Exactly solvable pieces for the mixed-spin (2, 5/2) Heisenberg model on the ruby lattice with centred hexagons, J = (1, 1/2, 2/3)

Spins 2 (A sites) and 5/2 (B sites) sit on the infinite ruby lattice with centred hexagons. Its 2D cell has seven sites (A, B1 to B6), and B5(0,1) is B5 shifted by (0,1) cells. Each cell's 18 bonds form three symmetry classes:
class 1, J₁ = 1: B1–B2, B1–B3, B2–B3, B4–B5, B4–B6, B5–B6 (making triangles)
class 2, J₂ = 1/2: B1–B4, B1–B5(0,1), B2–B4(1,0), B2–B6(0,1), B3–B5(1,0), B3–B6 (making hexagons)
class 3, J₃ = 2/3: A–B1, A–B2(−1,0), A–B3(−1,1), A–B4, A–B5(0,1), A–B6(−1,1) (spokes, making six-arm stars)
H = Σ J Sᵢ·Sⱼ counts each bond once, with ħ = 1. Bound the ground-state energy per site, e.

Decimal bounds are rounded outwards (lower ones down, upper ones up). Gaps and percentages come from the printed numbers.

Let cₖ be the mean of ⟨S·S⟩ over class k. The classes have 6/7, 6/7 and 6/7 bonds per site, so e = (6/7)c₁ + (3/7)c₂ + (4/7)c₃. An operator inequality on a small piece, averaged over its symmetry copies, constrains c₁, c₂ and c₃ in any state. Minimizing e under such constraints gives a lower bound. A piece's sites are numbered as listed, and a sum of spins shares its letter with its quantum number.

Single bonds allow −35/4 ≤ c₁, c₂ ≤ 25/4 for spins 5/2 and 5/2 and −7 ≤ c₃ ≤ 5 for spins 2 and 5/2, so e ≥ −61/4, with the optimum c = (−35/4, −35/4, −7).

Stars.
(a) On the four-arm star {B1, A, B2, B3, B4}, K = S₂+S₃+S₄+S₅ and T = S₁+K give S₁·K = (1/2)T(T+1) − (1/2)K(K+1) − 35/8, with minimum −105/4 at (K, T) = (19/2, 7) (next −95/4 at (17/2, 6), then −85/4 at (15/2, 5)). Its bonds 1–3, 1–4 (class 1), 1–5 (class 2) and 1–2 (class 3) give 2c₁ + c₂ + c₃ ≥ −105/4, which the last optimum's −133/4 violates.
(b) On the six-arm star {A, B1, B4, B2(−1,0), B5(0,1), B3(−1,1), B6(−1,1)}, K = S₂+…+S₇ and T = S₁+K give S₁·K = (1/2)T(T+1) − (1/2)K(K+1) − 3, with minimum −32 at (K, T) = (15, 13) (next −30 at (14, 12), then −28 at (13, 11)). Its six bonds of class 3 give 6c₃ ≥ −32, which the last optimum's −42 violates.
By (a) and (b), e = (3/7)(2c₁ + c₂ + c₃) + (1/42)(6c₃) ≥ −45/4 − 16/21 = −1009/84, now at c = (−22/3, −25/4, −16/3).

Simplices.
(c) On the triangle {A, B1, B4}, T = S₁+S₂+S₃ gives S₁·S₂ + S₁·S₃ + S₂·S₃ = (1/2)T(T+1) − 47/4, with minimum −47/4 at T = 0 (next −43/4 at 1, then −35/4 at 2). Its bonds 2–3 (class 2) and 1–2, 1–3 (class 3) give c₂ + 2c₃ ≥ −47/4, which the last optimum's −203/12 violates.
(d) On the triangle {B1, B2, B3}, T = S₁+S₂+S₃ gives S₁·S₂ + S₁·S₃ + S₂·S₃ = (1/2)T(T+1) − 105/8, with minimum −51/4 at T = 1/2 (next −45/4 at 3/2, then −35/4 at 5/2). Its three bonds of class 1 give 3c₁ ≥ −51/4, which the last optimum's −22 violates.
The new optimum also rests on a piece of an earlier kind.
(e) On the two-arm star {B1, B4, B5(0,1)}, K = S₂+S₃ and T = S₁+K give S₁·K = (1/2)T(T+1) − (1/2)K(K+1) − 35/8, with minimum −15 at (K, T) = (5, 5/2) (next −25/2 at (4, 3/2), then −23/2 at (5, 7/2)). Its two bonds of class 2 give 2c₂ ≥ −15, which the last optimum's −25/2 satisfies.
By (e), (c) and (d), e = (1/14)(2c₂) + (2/7)(c₂ + 2c₃) + (2/7)(3c₁) ≥ −15/14 − 47/14 − 51/14 = −113/14, now at c = (−17/4, −15/2, −17/8).

Complete multipartite pieces gain nothing, as c = (−17/4, −15/2, −17/8) still satisfies both inequalities kept for these pieces: 2c₂ + 2c₃ ≥ −27, from equal weights on the square {A, B1, B4, B5(0,1)} (opposite corners first); and 2c₁ + 2c₂ ≥ −30, from equal weights on the square {B1, B6, B3, B4} (opposite corners first).

Pieces with weighted inner bonds.
(f) On the bow tie {B1, B2, B3, A, B4}, K = S₂+S₃, L = S₄+S₅, M = K+L and T = S₁+M give 6S₁·M + 6S₄·S₅ + 5S₂·S₃ = 3T(T+1) − 3M(M+1) + 3L(L+1) + (5/2)K(K+1) − 457/4, with minimum −517/4 at (K, L, M, T) = (2, 3/2, 7/2, 1), (2, 5/2, 9/2, 2), (3, 3/2, 9/2, 2) and (3, 5/2, 11/2, 3) (next −497/4). Its bonds 1–2, 1–3, 2–3 (class 1), 1–5 (class 2) and 1–4, 4–5 (class 3), counted with their weights, give 17c₁ + 6c₂ + 12c₃ ≥ −517/4, which the last optimum's −571/4 violates.
(g) On the 6-site piece {B1, B2, B3, A, B4, B5(0,1)}, K = S₂+S₃, L = S₅+S₆, M = S₄+L, N = K+M and T = S₁+N give 6S₁·N + 3S₄·L + 5S₂·S₃ = 3T(T+1) − 3N(N+1) + (3/2)M(M+1) − (3/2)L(L+1) + (5/2)K(K+1) − 79, with minimum −631/4 at (K, L, M, N, T) = (2, 5, 4, 6, 7/2), (2, 5, 5, 7, 9/2), (3, 5, 4, 7, 9/2) and (3, 5, 5, 8, 11/2) (next −619/4). Its bonds 1–2, 1–3, 2–3 (class 1), 1–5, 1–6 (class 2) and 1–4, 4–5, 4–6 (class 3), counted with their weights, give 17c₁ + 12c₂ + 12c₃ ≥ −631/4, which the last optimum's −751/4 violates.
By (d), (f) and (g), e = (1/63)(3c₁) + (1/42)(17c₁ + 6c₂ + 12c₃) + (1/42)(17c₁ + 12c₂ + 12c₃) ≥ −17/84 − 517/168 − 631/168 = −197/28, now at c = (−17/4, −19/4, −19/8).

Trial states give upper bounds.
Point the spins in a plane, with A at 0°, B1 at 105°, B2 at 225°, B3 at 345°, B4 at 255°, B5 at 15°, B6 at 135°, and turn them by 120° and 240° per cell along the two axes. Then c₁ = (25/4)cos 120°, c₂ = (25/4)cos 150° and c₃ = 5cos 105°, so e ≤ −5.7377.
Put B3 and B4 down and A, B1, B2, B5 and B6 up, reversing with each step along the second axis. Then 4 of 6, 6 of 6 and 3 of 6 bonds are antiparallel, so c = (−25/12, −25/4, 0) and e ≤ −125/28 < −4.4642.
On each antiparallel bond, with i up and j down, now apply exp(−2iθ SˣᵢSʸⱼ), and write s = sin θ, u = cos θ. These gates commute, and a partner of spin S shortens a site's mean spin by u^(2S). Summing 2S over a site's partners gives m = 15 (A, B1, B2), 20 (B3), 24 (B4) and 19 (B5, B6). With g = uᵐ⁻¹, a gated bond's ⟨S·S⟩ is multiplied by gᵢgⱼ + s(gᵢ + gⱼ), and any other's by u^(2S) for each partner that its ends don't share:
  c₁ = (25/24)u²⁰ + (25/24)u²⁸ − (25/12)u³³ − (25/12)u⁴¹ − (25/12)su¹⁴ − (25/12)su¹⁸ − (25/12)su¹⁹ − (25/12)su²³
  c₂ = −(25/12)u³² − (25/6)u³⁷ − (25/6)su¹⁴ − (25/6)su¹⁸ − (25/12)su¹⁹ − (25/12)su²³
  c₃ = (5/3)u¹⁰ + (5/6)u¹⁵ − (5/3)u³² − (5/6)u³⁷ − (5/2)su¹⁴ − (5/3)su¹⁸ − (5/6)su²³
At s = 0.07, c ≈ (−2.3982, −6.5685, −0.2081) and e ≤ −4.9895.

Each row keeps the pieces above it, except in the last column. Gaps run from the exact fractions above to the −5.7377 of the coplanar state, relative to its magnitude.
pieces added | inequalities kept for these pieces (the strongest for each left side) | e ≥ | gap | e ≥ from these and single bonds
single bonds | 6 | −15.2500 | 166% | −15.2500
stars | 14 | −12.0120 | 109% | −12.0120
simplices | 2 | −8.0715 | 41% | −8.2500
complete multipartite pieces | 2 | −8.0715 | 41% | −14.1786
pieces with weighted inner bonds | 187 | −7.0358 | 23% | −7.0460
The last column also rests on:
  21c₁ ≥ −375/4, from weights 8 (1–2, 1–3) and 5 (2–3) on the triangle {B1, B2, B3}
  for simplices, e = (1/7)c₂ + (2/7)(c₂ + 2c₃) + (2/7)(3c₁) ≥ −5/4 − 47/14 − 51/14 = −33/4
  for complete multipartite pieces, e = (3/7)c₁ + (4/7)c₃ + (3/14)(2c₁ + 2c₂) ≥ −15/4 − 4 − 45/7 = −397/28
  for pieces with weighted inner bonds, e = (1/441)(21c₁) + (1/42)(17c₁ + 6c₂ + 12c₃) + (1/42)(17c₁ + 12c₂ + 12c₃) ≥ −125/588 − 517/168 − 631/168 = −1381/196
Of the inequalities kept in all rows together, 195 aren't printed above, as no bound in the table needs them.

So −7.0358 ≤ e ≤ −5.7377. The coplanar state, with c ≈ (−3.125, −5.4127, −1.2941), leaves slack 3.3750 in (d), 28.1196 in (f) and 24.1434 in (g). Multiplied by 1/63, 1/42 and 1/42, that is 4%, 52% and 44% of the gap of 1.2981. With e ≤ −5.7377, single bonds and the lettered inequalities force −4.250 ≤ c₁ ≤ −1.527; −7.500 ≤ c₂ ≤ 2.224; −5.334 ≤ c₃ ≤ 1.960.

Varying J₂ alone also uses:
  17c₁ + 6c₃ ≥ −415/4, from weights 6 (1–2, 1–3, 1–4) and 5 (3–4) on the tailed triangle {B1, A, B2, B3}
  24c₂ + 22c₃ ≥ −195, from weights 12 (1–2, 1–3, 1–4) and 5 (2–3, 2–4) on the braced square {B1, A, B4, B5(0,1)}
  34c₁ + 24c₂ + 22c₃ ≥ −625/2, from weights 12 (1–2, 1–3, 1–4, 1–5, 1–6), 10 (2–3) and 5 (4–5, 4–6) on the 6-site piece {B1, B2, B3, A, B4, B5(0,1)}
  3c₂ + 12c₃ ≥ −193/4, from weights 2 (1–2, 1–3, 1–4, 1–5, 1–6, 1–7) and 1 (2–3, 4–5, 6–7) on the three-triangle windmill {A, B1, B4, B2(−1,0), B6(−1,1), B5(0,1), B3(−1,1)}
  6c₂ + 18c₃ ≥ −153/2, from weights 3 (1–2, 1–3, 1–4, 1–5, 1–6, 1–7) and 2 (2–3, 4–5, 6–7) on the three-triangle windmill {A, B1, B4, B2(−1,0), B6(−1,1), B5(0,1), B3(−1,1)}
  6c₂ + 30c₃ ≥ −245/2, from weights 5 (1–2, 1–3, 1–4, 1–5, 1–6, 1–7) and 2 (2–3, 4–5, 6–7) on the three-triangle windmill {A, B1, B4, B2(−1,0), B6(−1,1), B5(0,1), B3(−1,1)}
The bound is then a broken line:
J₂ | optimal c | e ≥
0 to 16/255 | (−287/68, 25/4, −16/3) | −4759/714 + (75/14)J₂
16/255 to 2/15 | (−17/4, 35/6, −21/4) | −93/14 + 5J₂
2/15 to 1/6 | (−17/4, 5/4, −13/3) | −257/42 + (15/14)J₂
1/6 to 2/9 | (−17/4, −11/4, −10/3) | −233/42 − (33/14)J₂
2/9 to 1/3 | (−17/4, −3, −13/4) | −11/2 − (18/7)J₂
1/3 to 2/3 | (−17/4, −19/4, −19/8) | −5 − (57/14)J₂
2/3 to 12/17 | (−17/4, −45/8, −3/2) | −9/2 − (135/28)J₂
12/17 to 8/11 | (−235/68, −27/4, −3/2) | −909/238 − (81/14)J₂
8/11 to 2 | (−235/68, −15/2, −15/22) | −8775/2618 − (45/7)J₂